Local energies of the spin-(3/2, ½) Heisenberg chain with single-ion anisotropy

Each cell n ∈ ℤ has spins aₙ and bₙ of lengths 3/2 and ½ (ħ = 1), and

H = Σₙ [aₙ·bₙ + bₙ·aₙ₊₁ + 0.25 (aᶻₙ)²].

Bound the ground-state energy per cell, e, by Barta's inequality with Jastrow functions.

Bounds are rounded outwards (lower ones down, upper ones and ⟨H⟩ up). Gaps come from the printed bounds.

Turning every aₙ by π about z leaves no positive off-diagonal element. The ground state is then nonnegative, so for any ψ > 0, e is an average of the local energy Hψ/ψ per cell over configurations, and at least its minimum. For spins of length s and z component m, put ψ = φ Π √binomial(2s, s + m). A step from m to m ± 1 then contributes s ∓ m in place of a square root. A pattern lists the sites in the order a₁, b₁, a₂, … and repeats. Single and double arrows are m = ±½ and ±3/2.

For φ = 1 the local energy is 2.0625 on ⇑↑, −3.9375 on ⇑↓, −0.4375 on ↑↑, −2.4375 on ↑↓ and −3.1875 on ⇑↓↑↓, and a search of all patterns finds nothing lower than −3.9375.

For φ = Πₙ u^((aᶻₙ)²), lowering aᶻₙ and raising bᶻₙ multiplies φ by u^(−2aᶻₙ + 1); lowering bᶻₙ and raising aᶻₙ₊₁, by u^(2aᶻₙ₊₁ + 1) (with the values before the move).

pattern | local energy | at u = 3/2
⇑↑ | 2.0625 | 2.0625
⇑↓ | −0.9375 − 3u⁻² | −2.2708
↑↑ | 0.5625 − u² | −1.6875
↑↓ | −2.4375 | −2.4375
⇑↓↑↓ | −1.6875 − 1.5u⁻² | −2.3542

Each piece of the local energy depends on at most two consecutive spins, so a configuration is a path through overlapping words, and the lowest is a cycle. The table shows a few, including the lowest from a search of them all, the pattern ↑↓, so e ≥ −2.4375.

For φ = Πₙ u^(2 (aᶻₙbᶻₙ + bᶻₙaᶻₙ₊₁)), lowering aᶻₙ and raising bᶻₙ multiplies φ by u^(−2bᶻₙ₋₁ + 2aᶻₙ + 2aᶻₙ₊₁ − 1); lowering bᶻₙ and raising aᶻₙ₊₁, by u^(−2aᶻₙ − 2aᶻₙ₊₁ + 2bᶻₙ₊₁ − 1).

pattern | local energy | at u = 11/13
⇑↑ | 2.0625 | 2.0625
⇑↓ | −0.9375 − 3u⁶ | −2.0386
↑↑ | 0.5625 − u⁻² | −0.8342
↑↓ | −0.4375 − 2u² | −1.8695
⇑↓↑↓ | −0.6875 − 2.5u⁴ | −1.9691
↑↑↓↓ | 0.0625 − 1.5u⁻² | −2.0325

With words of four spins, the search finds no cycle below the pattern ⇑↓, so e ≥ −2.0386.

For φ = Πₙ u^((aᶻₙ)²) v^(2 (aᶻₙbᶻₙ + bᶻₙaᶻₙ₊₁)) w^(2 bᶻₙbᶻₙ₊₁), lowering aᶻₙ and raising bᶻₙ multiplies φ by u^(−2aᶻₙ + 1) v^(−2bᶻₙ₋₁ + 2aᶻₙ + 2aᶻₙ₊₁ − 1) w^(2bᶻₙ₋₁ + 2bᶻₙ₊₁); lowering bᶻₙ and raising aᶻₙ₊₁, by u^(2aᶻₙ₊₁ + 1) v^(−2aᶻₙ − 2aᶻₙ₊₁ + 2bᶻₙ₊₁ − 1) w^(−2bᶻₙ₋₁ − 2bᶻₙ₊₁).

pattern | local energy | at u = 14/15, v = 7/9, w = 10/11
⇑↑ | 2.0625 | 2.0625
⇑↓ | −0.9375 − 3u⁻²v⁶w⁻² | −1.8600
↑↑ | 0.5625 − u²v⁻²w⁻² | −1.1799
↑↓ | −0.4375 − 2v²w⁻² | −1.9015
⇑↑⇓↓ | 0.5625 − 1.5u⁻²v⁻²w² | −1.7900
⇑↓↑↓ | −0.6875 − 1.5u⁻²v⁴w⁻² − v⁴w⁻² | −1.8928
↑↑↓↓ | 0.0625 − v⁻²w² − 0.5u²v⁻²w² | −1.8987

With words of five spins, the search finds no cycle below the pattern ↑↓, so e ≥ −1.9015.

A matrix-product state of bond dimension 32 gives e ≤ −1.792. Each row below optimizes one factor for every product of z components of its type and of even degree. Distances count places in the order above. The factors printed above were simplified, so a row of the same type can do better. A gap is the distance to −1.792 as a fraction of that bound's depth below the infinite-temperature energy of 0.3125.

products | factors | e ≥ | gap | some lowest patterns | ⟨H⟩ in ψ | time
one site | 1 | −2.4375 | 31% | ↓↑, ⇓↑ | −0.937 | 0.01 s
pairs, distance ≤ 1 | 3 | −2.035 | 12% | ⇓↑, ↑↑↓↓, ↑↓↓↑ | −1.654 | 0.01 s
pairs, distance ≤ 2 | 5 | −1.892 | 4.8% | ↑↓, ⇑↑⇓↓, ⇑↓↑↓ | −1.716 | 0.03 s
pairs, distance ≤ 3 | 7 | −1.863 | 3.4% | ⇑↓↑↓↑↓, ↑↑↓↓↑↓, ↑↓↑↓↓↑ | −1.747 | 0.1 s
pairs, distance ≤ 4 | 9 | −1.849 | 2.7% | ↑↓, ↑↑↓↓, ↑↓↓↑ | not computed | 1 s
degree ≤ 4, distance ≤ 2 | 13 | −1.878 | 4.1% | ↑↓, ⇑↑⇓↓, ⇑↓↑↓ | −1.746 | 0.3 s
degree ≤ 4, distance ≤ 3 | 25 | −1.844 | 2.5% | ↑↓, ⇑↑↓↓↓↓, ↑↑↑↑⇓↓ | −1.761 | 2 s

So local energies and that state give −1.844 ≤ e ≤ −1.792. The lower bound comes from the optimized factors of the row “degree ≤ 4, distance ≤ 3”, by a separate certificate that is not printed. For comparison, locally translation-invariant density matrices on six spins give e ≥ −1.823 (0.6 s), a gap of 0.031, which is 1.7 times narrower than the 0.052 of local energies. Altogether, with those density matrices, −1.823 ≤ e ≤ −1.792.